Magnetization steps of spins 1 on a strip of 4 edge-sharing triangles

All 6 sites have spin s = 1. H = Σ J Sᵢ·Sⱼ over 9 bonds:
J = 2 on 1–2, 1–3, 3–4, 4–6, 5–6
J = 1 on 2–3, 2–4, 3–5, 4–5
Bound the lowest energy E(S) of each total spin. With M the total Sᶻ, which M are provably the ground state's in H − hM?

Bounds on E(S) are rounded outwards (lower ones down, upper ones up), and the largest ε is rounded up. Gaps, steps and percentages come from the printed numbers.

The polarized state has E(6) = 5×2 + 4×1 = 14. A magnon Σ uᵢS⁻ᵢ lowers this by ε if εuᵢ = Σⱼ J sⱼ(uᵢ − uⱼ). Here Σⱼ J sⱼ is 4 on {1,2,5,6} and 6 on {3,4}, which leads to ε(ε − 6)²(ε³ − 16ε² + 72ε − 80) = 0. The largest ε is the top root of ε³ − 16ε² + 72ε − 80, just under 8.9624. With each spin split into 2s spins 1/2, magnons are bosons whose hard cores and SᶻSᶻ repulsion (J > 0) only raise the energy, so E(6 − k) ≥ 14 − 8.9624k, and ε is the saturation field.

For S = 4, split H − 6M into solvable pieces, whose minima add up to a lower bound. S(A) sums the spins on the sites A, and a ⊗ b → c gives the sizes of two spins and of their sum. M′ is a piece's own M:
  S₁·S₂ − 2M′ is least at 1 ⊗ 1 → 1: −1 − 2×1 = −3; likewise S₅·S₆
  2 S₃·S₄ − 2M′ is least at 1 ⊗ 1 → 0: 2×(−2) − 2×0 = −4
  S₃·S(1,5) − 2M′ is least at 1 ⊗ 2 → 1: −3 − 2×1 = −5; likewise S₄·S(2,6)
  0.5 S(1,2,3)² − 2M′ is least at spin 1: 0.5×2 − 2×1 = −1; likewise S(4,5,6)²
Bonds in several pieces get their full J: 2×1 = 2 on 1–2, 1–3 (and bonds equivalent by symmetry). The pieces' fields total 3×2 = 6 on every site. Subtract the squares' s(s+1) terms, 6. The sum is −2×3 − 4 − 2×5 − 2×1 − 6 = −28, so at M = S, E(S) ≥ −28 + 6S.

A moment bound minimizes ⟨H⟩ requiring only ⟨O†O⟩ ≥ 0 for spin polynomials O of a given degree (at degree 3, scalars and vectors on connected sites), and that S² acts as S(S+1) in the moments used. From degree 2 it also uses two facts about a sector's lowest state: ⟨[H, Sᵢ·Sⱼ×Sₖ]⟩ = 0, and ⟨[O, [H, O]]⟩ ≥ 0 for O = Σ c Sᵢ·Sⱼ. At S = 4 the sizes are 9 (<0.1 s), 75 (<0.1 s) and 259 (0.2 s) moments. Certified bounds on E(S), with the pieces retuned for each S:
S | multiplets | magnons ≥ | pieces ≥ | degree 1 ≥ | degree 2 ≥ | degree 3 ≥ | trial ≤
5 | 5 | 5.037 | 4.000 | −1.621 | 4.988 | 5.037 | 5.038
4 | 15 | −3.925 | −4.000 | −8.084 | −2.129 | −2.002 | −1.999
3 | 29 | −12.888 | −9.750 | −13.075 | −7.539 | −7.341 | −7.325
2 | 40 | −21.850 | −14.000 | −16.678 | −11.457 | −11.249 | −11.225
1 | 36 | −30.812 | −16.000 | −18.951 | −13.951 | −13.832 | −13.825
0 | 15 | −39.775 | −18.000 | −20.001 | −15.014 | −14.987 | −14.986

Relative to the spectrum's width, about 14 + 14.986 = 28.986, the worst gaps to the trial energies are 86% for magnons (at S = 0), 10% for pieces (at S = 0), 23% for degree 1 (at S = 5), 0.80% for degree 2 (at S = 2) and 0.083% for degree 3 (at S = 2).

M = S is lowest wherever its trial energy − hS is below the lower bound − hS′ of every other spin S′. That proves these steps below saturation:
  M = 0 between h = 0 and −13.832 + 14.986 = 1.154
  M = 1 between h = −13.825 + 14.987 = 1.162 and −11.249 + 13.825 = 2.576
  M = 2 between h = −11.225 + 13.832 = 2.607 and −7.341 + 11.225 = 3.884
  M = 3 between h = −7.325 + 11.249 = 3.924 and −2.002 + 7.325 = 5.323
  M = 4 between h = −1.999 + 7.341 = 5.342 and 5.037 + 1.999 = 7.036
  M = 5 between h = 5.038 + 2.002 = 7.04 and 14 − 5.038 = 8.962
The widest of these, at 5/6 of the full M, spans 21% of the saturation field.